Two electrons on a ring with a barrier

Two electrons (ħ = m = 1) move in the continuum on a ring of circumference 4, with −2 ≤ x ≤ 2, in the potential v(x) = χ[−0.25, 0.25], where χ is 1 on its interval and 0 elsewhere. They have the softened Coulomb repulsion w(r) = 2/√(r² + 1) along the chord r = (4/π)|sin(πΔx/4)|. E is the lowest singlet without flux. What does a flux Φ of half a quantum do?

Bounds, including those on w and one-electron levels, are rounded outwards (lower ones down, upper ones up). Tabulated gaps come from the printed numbers.

The lowest one-electron levels are:
Φ | orbital | free wavenumber | energy to first order in v | certified at least
0 | 1 | 0 | 0 + 0.125 | 0.098
0 | 2, 3 | ±(1/2)π | 1.234 + 0.125 ± 0.113 | 1.245, 1.471
½ | 1, 2 | ±(1/4)π | 0.308 + 0.125 ± 0.122 | 0.311, 0.525
Dropping w gives E ≥ 2 × 0.098 = 0.196, and w ≥ w(4/π) ≥ 1.235 raises that to 1.431.

A preliminary trial state gives E ≤ 1.73. Bazley's inequality w ≥ P[P(w + c)⁻¹P]⁻¹P − c holds for any projection P and shift c > 0. If P keeps the orbital products with energy under the cutoff 1.73 + c, all others stay at or above 1.73, and a finite matrix gives the bound. For the orbitals (1,1) alone, ⟨w⟩ ≈ 1.559 would become 1/0.22008 − 3 ≈ 1.544 at c = 3. The cutoff 4.73 keeps six singlets and gives 1.727. The final trial state's main configurations in the first eight orbitals have these uncertified weights.
orbitals | energy | in that matrix's lowest state | in the final trial state
(1,1) | 2 × 0.098 = 0.196 | 0.9884 | 0.9883
(2,2) | 2 × 1.245 = 2.490 | 0.0065 | 0.0065
(3,3) | 2 × 1.471 = 2.942 | 0.0036 | 0.0037
(1,3) | 0.098 + 1.471 = 1.569 | 0.0015 | 0.0015
all others | – | under 0.0005 | under 0.0005

Rayleigh–Ritz gives upper bounds, and gaps are relative to w's effect, 1.53.
c | cutoff | states | lower | upper | gap | time
3 | 4.73 | 6 | 1.72734 | 1.72763 | 0.019% | 20 ms
10 | 11.73 | 17 | 1.727465 | 1.727482 | 0.0011% | 20 ms
30 | 31.73 | 44 | 1.727466 | 1.727479 | 0.00085% | 20 ms
So 1.727466 ≤ E ≤ 1.727479. Even without w, the enclosures of the orbital energies would leave a gap of 1.1×10⁻⁵. The trial state has ⟨w⟩ ≈ 1.50 and largest natural occupations 1.980, 0.013, 0.007, under 0.001.

The same method encloses the other states.
state | bound without w | main orbitals and weight | lower | upper | minus E
lowest triplet at Φ = 0 | 1.343 | (1,2), over 99% | 2.7011500 | 2.7011578 | [0.9736710, 0.9736918]
lowest singlet at Φ = ½ | 0.622 | (1,1), 92% | 2.2177074 | 2.2177104 | [0.4902284, 0.4902444]
lowest triplet at Φ = ½ | 0.836 | (1,2), over 99% | 2.197735 | 2.197749 | [0.470256, 0.470283]
The flux raises the ground state by between 0.470256 and 0.470283. The ground state is a singlet at Φ = 0 and a triplet at Φ = ½.

Other repulsions give:
w | ground state at Φ = 0 | at Φ = ½ | shift
0.2/√(r² + 1) | singlet [0.35207, 0.35209] | singlet [0.78680, 0.78682] | [0.43471, 0.43475]
0.5/√(r² + 1) | singlet [0.58443, 0.58445] | singlet [1.03083, 1.03084] | [0.44638, 0.44641]
1/√(r² + 1) | singlet [0.96888, 0.96890] | singlet [1.43271, 1.43272] | [0.46381, 0.46384]
3/√(r² + 1) | singlet [2.47305, 2.47307] | triplet [2.87489, 2.87491] | [0.40182, 0.40186]